Quantum Max Cut on a graph with 11 vertices and 15 edges

On 11 qubits, hᵢⱼ = (1 − SWAPᵢⱼ)/2 projects on a singlet. Bound the top eigenvalue λ of Σ hᵢⱼ over the 15 edges 1–2, 1–6, 2–3, 2–4, 3–4, 3–11, 4–5, 5–6, 5–8, 6–7, 7–8, 7–9, 8–9, 9–10, 10–11.

Bounds are rounded outwards (lower ones down, upper ones up). Percentages come from the printed bounds, and the share of λ that the matching achieves is rounded down.

Any state's score bounds λ from below. A maximum cut, {1,3,5,7,10} | {2,4,6,8,9,11}, misses 2–4, 8–9, and scores 13/2 as a product state. Singlets on the matching 2–4, 3–11, 5–8, 6–7, 9–10 leave 1/4 on the other edges, and score 5 + 10/4 = 7.5.

From above, a star of d edges has Σh ≤ (d+1)/2, so the positive parts of 2⟨h⟩ − 1 form a fractional matching. Its dual, yᵢ + yⱼ ≥ 1 with y = 1/2 on every vertex, gives λ ≤ (15 + 5.5)/2 = 10.25.

Squares of Hermitian operators are nonnegative, and expand by h² = h and {hᵢⱼ, hᵢₖ} = (hᵢⱼ + hᵢₖ − hⱼₖ)/2.
  (4 − 3h₁,₂ − 2h₁,₆)² = 16 − 12h₁,₂ − 9h₁,₆ − 3h₂,₆, weight 2
  (4 − 3h₁,₂ − h₂,₃ − 2h₂,₄)² = 16 − 10.5h₁,₂ − 4.5h₂,₃ − 8h₂,₄ − 1.5h₁,₃ − 3h₁,₄ − h₃,₄, weight 6
  (4 − h₂,₃ − 2h₃,₄ − 3h₃,₁₁)² = 16 − 4.5h₂,₃ − 8h₃,₄ − 10.5h₃,₁₁ − h₂,₄ − 1.5h₂,₁₁ − 3h₄,₁₁, weight 6
  (5 − 3(h₄,₅ + h₅,₈) − h₅,₆)² = 25 − 15(h₄,₅ + h₅,₈) − 6h₅,₆ − 1.5(h₄,₆ + h₆,₈) − 4.5h₄,₈, weight 6
  (6 − 3h₁,₆ − 2h₅,₆ − 4h₆,₇)² = 36 − 18h₁,₆ − 13h₅,₆ − 22h₆,₇ − 3h₁,₅ − 6h₁,₇ − 4h₅,₇, weight 4
  (4 − 3h₉,₁₀ − 2h₁₀,₁₁)² = 16 − 12h₉,₁₀ − 9h₁₀,₁₁ − 3h₉,₁₁, weight 7
  (3 − 2(h₃,₁₁ + h₁₀,₁₁))² = 9 − 6(h₃,₁₁ + h₁₀,₁₁) − 2h₃,₁₀, weight 4
  (3 − 2(h₂,₃ + h₂,₄ + h₃,₄))² = 9 − 6(h₂,₃ + h₂,₄ + h₃,₄), weight 6
  (3 − 2(h₇,₈ + h₇,₉ + h₈,₉))² = 9 − 6(h₇,₈ + h₇,₉ + h₈,₉), weight 15
The weighted sum is ≥ 0, with constant 2×16 + 6×16 + 6×16 + 6×25 + 4×36 + 7×16 + 4×9 + 6×9 + 15×9 = 855. Dropping non-edges, each coefficient of −h should reach 90:
  1–2: 2×12 + 6×10.5 = 87, short by 3
  1–6: 2×9 + 4×18 = 90
  2–3: 2×6×4.5 + 6×6 = 90
  2–4: 6×8 + 6×1 + 6×6 = 90
  3–4: 6×1 + 6×8 + 6×6 = 90
  3–11: 6×10.5 + 4×6 = 87, short by 3
  4–5: 6×15 = 90
  5–6: 6×6 + 4×13 = 88, short by 2
  5–8: 6×15 = 90
  6–7: 4×22 = 88, short by 2
  7–8: 15×6 = 90
  7–9: 15×6 = 90
  8–9: 15×6 = 90
  9–10: 7×12 = 84, short by 6
  10–11: 7×9 + 4×6 = 87, short by 3
Since h ≤ 1, λ ≤ (855 + 19)/90 < 9.7112.

Diagonalization certifies 8.7900 ≤ λ ≤ 8.7901. Measured from the lower end, the stars are 17% off and these squares 10%. At level k of a hierarchy, a semidefinite program finds the best sum of squares of degree-k polynomials in Paulis or swaps:
  Pauli level 1 (55 moments): λ ≤ 12.3004, 40% off
  swap level 1 (1045 moments, 0.5 s): λ ≤ 9.1384, 4.0% off
  Pauli level 2 (1045 moments, 0.8 s): λ ≤ 8.9227, 1.5% off

Uncertified ⟨h⟩ at swap level 1 (in brackets, the top eigenstate): 0.80 (0.88) on 1–2, 0.59 (0.49) on 1–6, 0.45 (0.48) on 2–3, 0.46 (0.26) on 2–4, 0.53 (0.57) on 3–4, 0.77 (0.73) on 3–11, 0.67 (0.59) on 4–5, 0.52 (0.60) on 5–6, 0.70 (0.72) on 5–8, 0.77 (0.71) on 6–7, 0.57 (0.64) on 7–8, 0.42 (0.47) on 7–9, 0.46 (0.21) on 8–9, 0.80 (0.84) on 9–10, 0.62 (0.59) on 10–11. The relaxation puts 17.699 on the 55 pairs within {1…11}, where a total spin ≥ 1/2 allows (11 − 1)(11 + 3)/8 = 17.5. That constraint alone gives 9.1098, closing 8% of the gap.

By the printed squares alone, the matching achieves 7.5/9.7112 ≥ 77.2% of λ. With an integral matching the star formula would read (15 + 5)/2 = 10, and the squares prove that too.